Gap of a valence-bond solid of spins 5/2 and 3

An infinite chain repeats the sites A, B, C, D, of spins 5/2, 5/2, 3, 3. H = Σhᵢ has P(4) + (1/2)P(5) on AB, P(7/2) + (1/2)P(9/2) + (1/3)P(11/2) on BC, P(4) + (1/2)P(5) + (1/3)P(6) on CD and P(7/2) + (1/2)P(9/2) + (1/3)P(11/2) on DA, where P(J) projects two neighbours on total spin J. Bound the bulk gap Δ.

All bounds are rounded outwards (lower ones down, upper ones up). The percentage width comes from the printed bounds, as does the percentage after “at least”, which is rounded down.

The ground state Ω has n = 2, 3, 3, 3 spin-½ singlets on AB, BC, CD, DA, which caps J at 3, 5/2, 3, 5/2, and is unique by the AKLT argument. With x = Sᵢ·Sᵢ₊₁:
AB: J = 0, 1, 2, 3, 4, 5 has x = −35/4, −31/4, −23/4, −11/4, 5/4, 25/4
BC, DA: J = 1/2, 3/2, 5/2, 7/2, 9/2, 11/2 has x = −10, −17/2, −6, −5/2, 2, 15/2, so h = (x + 10)(2x + 17)(x + 6)(612x² − 6184x + 12395)/9979200
CD: J = 0, 1, 2, 3, 4, 5, 6 has x = −12, −11, −9, −6, −2, 3, 9, so h = (x + 12)(x + 11)(x + 9)(x + 6)(293x² − 3659x + 9330)/44906400

Upper bounds. The single mode ΣuᵢSᵢᶻΩ is orthogonal to Ω. Sᵢᶻ raises a bond's total spin J by at most 1, so the bond costs K|uᵢ − uᵢ₊₁|², with K the product of the top J's probability, the mean squared matrix element and the first penalty. Correlations are ⟨SᵢᶻSⱼᶻ⟩ = (Sᵢ+1)(Sⱼ+1)/3 times −n/(n+2) for each bond between.
bond | J: probability | squared element | K | −n/(n+2)
AB | 0: 1/8, 1: 63/200, 2: 7/20, 3: 21/100 | 3 → 4: 20/21 | 1/5 | −1/2
BC | 1/2: 1/3, 3/2: 32/75, 5/2: 6/25 | 5/2 → 7/2: 10/7 | 12/35 | −3/5
CD | 0: 1/7, 1: 12/35, 2: 12/35, 3: 6/35 | 3 → 4: 11/7 | 66/245 | −3/5
DA | 1/2: 1/3, 3/2: 32/75, 5/2: 6/25 | 5/2 → 7/2: 10/7 | 12/35 | −3/5
For uᵢ = (−1)ⁱ a cell has energy 1132/245 and squared norm 43091/669, so Δ ≤ 0.0718. Optimizing a plane wave that alters Ω's matrix-product tensors on 1, 2 sites (41, 240 parameters, 0.2 s) gives Δ ≤ 0.0707, 0.0449 at a phase per cell of 0. On 1 site, waves with Sᶻ = 0, 1, 2 give 0.0707, 0.0707, 0.192.

On three sites the penalized spins of the two bonds overlap by 6j symbols. The lowest sectors of h₁ + h₂ with several states in which both bonds can be penalized:
sites | total spin | bond spins | overlaps | least nonzero level
ABC | 3 | 4,5 × 7/2,9/2,11/2 | [[4√11/21,19√55/462,√66/154], [2√66/63,5√330/1386,√11/462]] | 0.2091
ABC | 4 | 4,5 × 7/2,9/2,11/2 | [[4/7,25√11/154,√6006/462], [2√26/21,5√286/462,1/√924]] | 0.04480
ABC | 5 | 4,5 × 7/2,9/2,11/2 | [[√26/42,25√154/462,√66/22], [√39/9,5√231/198,1/√99]] | 0.2945
BCD | 5/2 | 7/2,9/2,11/2 × 4,5 | [[4√11/21,2√66/63], [19√55/462,5√330/1386], [√66/154,√11/462]] | 0.2091
BCD | 7/2 | 7/2,9/2,11/2 × 4,5,6 | [[13√330/462,5√5/21,√1001/231], [74√3/231,43√22/924,√910/924], [√195/77,√1430/924,√14/924]] | 0.03413
BCD | 9/2 | 7/2,9/2,11/2 × 4,5,6 | [[−2√33/231,√182/21,√143/33], [47√39/462,17√154/462,4/33], [√78/22,√77/66,√2/66]] | 0.2355
DAB has the same least levels as ABC.
CDA has the same least levels as BCD.
Over all sectors, listed or not, the nonzero levels are at least 0.0448 on ABC and DAB; 0.0341 on BCD and CDA. As H² ≥ Σ(hᵢ + hᵢ₊₁)² − Σhᵢ², and h² is at most its largest weight times h, H² ≥ γH holds with γ, set by CD, equal to 0.0341 + 0.0341 − 1, which is not positive.

Lower bounds. Let εₘ be the least nonzero level of m consecutive terms with open ends. Terms more than 1 apart commute, so their products are ≥ 0, and ‖h‖ ≤ 1. Squaring the block and adding its translates, as Knabe did, then gives Δ ≥ (mεₘ − 1)/(m − 1), which no length below makes positive. More flexibly, a semidefinite program makes Σᵢⱼhᵢhⱼ/(m − |i − j|) − γΣhᵢ/m + Y⊗1 − 1⊗Y ≥ 0 on the block, where Y acts on the excited states of m − 1 terms, within each total spin. Over all translates Y cancels and only distant products are missing, so H² ≥ γH and Δ ≥ γ.
m | largest matrix | εₘ ≥ | its total spin and sites | unknowns in Y | γ | seconds
2 | 6 | 0.0341 | 7/2, BCD | 11 | fails (≈ −0.68) | 0.1
3 | 28 | 0.0322 | 1, BCDA | 282 | fails (≈ −0.097) | 0.6
4 | 156 | 0.0385 | 7/2, ABCDA | 7747 | 0.0143 | 95

What mattered at m = 4. Each version of that inequality is limited by a worst block state (uncertified), whose products at distance 0, 1, … add up to about the best γ, in units of its energy. With Y = 0 it has 15, 35, 35, 15% of its energy on successive terms (averaged over degenerate states), whereas Y forces equal shares, on average over where the block starts.
version | % of its energy in the leading parts of h | products by distance | γ
Y = 0 | CD(4): 34, BC(7/2): 21, DA(7/2): 21, AB(4): 10, the rest: 14 | 0.929, −1.194, 0.092, 0.009 | none
no products beyond distance 1 | AB(4): 17, CD(4): 16, BC(7/2): 16, DA(7/2): 16, the rest: 35 | 0.823, −1.085 | none
full | CD(4): 22, BC(7/2): 17, DA(7/2): 17, AB(4): 16, the rest: 28 | 0.8600, −1.0008, 0.1467, 0.0086 | 0.0143

So 0.0143 ≤ Δ ≤ 0.0449, a width of 68% of the upper bound. The bound from the best explicit u above is too high by at least 59%.